A renormalized lower bound for the spin-1 Ising chain with rhombic anisotropy and a field along z

Each site n ∈ ℤ has a spin Sₙ of length 1 (ħ = 1), and

H = Σₙ [−SˣₙSˣₙ₊₁ − [(Sˣₙ)² − (Sʸₙ)²] − 1.5 Sᶻₙ].

Bound the ground-state energy per site, e, by consistent marginals that a matrix-product tensor compresses.

Bounds are rounded outwards (lower ones down, upper ones up). Gaps come from the printed numbers.

Take the matrix-product state with A(+) = [[25, −2], [−2, 12]], A(0) = [[6, 12], [12, −5]] and A(−) = [[9, 0], [0, 7]]. On the entries 11, 12, 22 of a symmetric M, its transfer map M → ΣAMAᵀ is [[742, 44, 148], [22, 481, −84], [148, −168, 218]], with leading eigenvalue 780.91. Contracting with the fixed point [[0.792, −0.0002], [−0.0002, 0.208]] (shown rounded) on both sides gives ⟨SˣₙSˣₙ₊₁⟩ = 0.4497, ⟨(Sˣₙ)² − (Sʸₙ)²⟩ = 0.5529 and ⟨Sᶻₙ⟩ = 0.6620, so e ≤ −1.9956. Bond dimension χ = 48 gives e ≤ −1.99820. The best product state found has −1.96629, which puts the correlation energy at about 0.03191. Gaps to −1.99820, in brackets below, are fractions of that.

Minimizing the energy over density matrices of a window whose left and right marginals agree gives e ≥ −2.115 on 2 sites (366%), −2.047 on 3 (153%), −2.025 on 4 (84%) and −2.015 on 5 (53%), the last in 2 s.

Beyond four sites, keep only ω = (1⊗W⊗1)ρ(1⊗W⊗1)ᵀ, of side 9χ², where W sends the inner spins to the product of their matrices: ++ → [[629, −74], [−74, 148]], +0 → [[126, 310], [132, −84]], +− → [[225, −14], [−18, 84]], 0+ → [[126, 132], [310, −84]], 00 → [[180, 12], [12, 169]], 0− → [[54, 84], [108, −35]], −+ → [[225, −18], [−14, 84]], −0 → [[54, 108], [84, −35]], −− → [[81, 0], [0, 49]], and so on. If R and L multiply in one more spin's matrix on the right and on the left, the next length's ω′ ⪰ 0 has tr_right ω′ = (1⊗R)ω(1⊗R)ᵀ and tr_left ω′ = (L⊗1)ω(L⊗1)ᵀ. The state is also averaged over the rotation by π about z, which the four-site ρ must respect. The true state meets all these conditions whatever the tensor, so each entry below is a lower bound on e. A column ends when it stalls, closes the gap or reaches a preset length.

sites | side of ρ | the tensor above | a χ = 3 tensor with energy −1.99722
6 | 729 | −2.010 (37%), 0.3 s | −2.010 (37%), 2 s
8 | 6561 | −2.0041 (18%), 0.4 s | −2.0040 (18%), 4 s
12 | 3¹² | −2.0006 (7.5%), 0.8 s | −2.0005 (7.2%), 12 s
16 | 3¹⁶ | −1.9996 (4.4%), 1 s | −1.9993 (3.4%), 15 s
24 | 3²⁴ | −1.99901 (2.5%), 3 s | −1.99856 (1.1%), 31 s
32 | 3³² | −1.99892 (2.3%), 3 s | not run

Compression leaves a gap of 0.00036 at best in this table, 47 times smaller than the 0.01680 of five full sites. A random χ = 2 tensor gives −2.0077 (30%) on 12 sites. Altogether −1.99856 ≤ e ≤ −1.99820. The lower bound comes from the table's entry for 24 sites and χ = 3, and the upper from the state with χ = 48, by separate certificates that are not printed.

uncertified mean | optimum on 24 sites, χ = 3 | a trial state of large χ
SˣₙSˣₙ₊₁ | 0.4763 | 0.4695
(Sˣₙ)² − (Sʸₙ)² | 0.5619 | 0.5628
Sᶻₙ | 0.6402 | 0.6439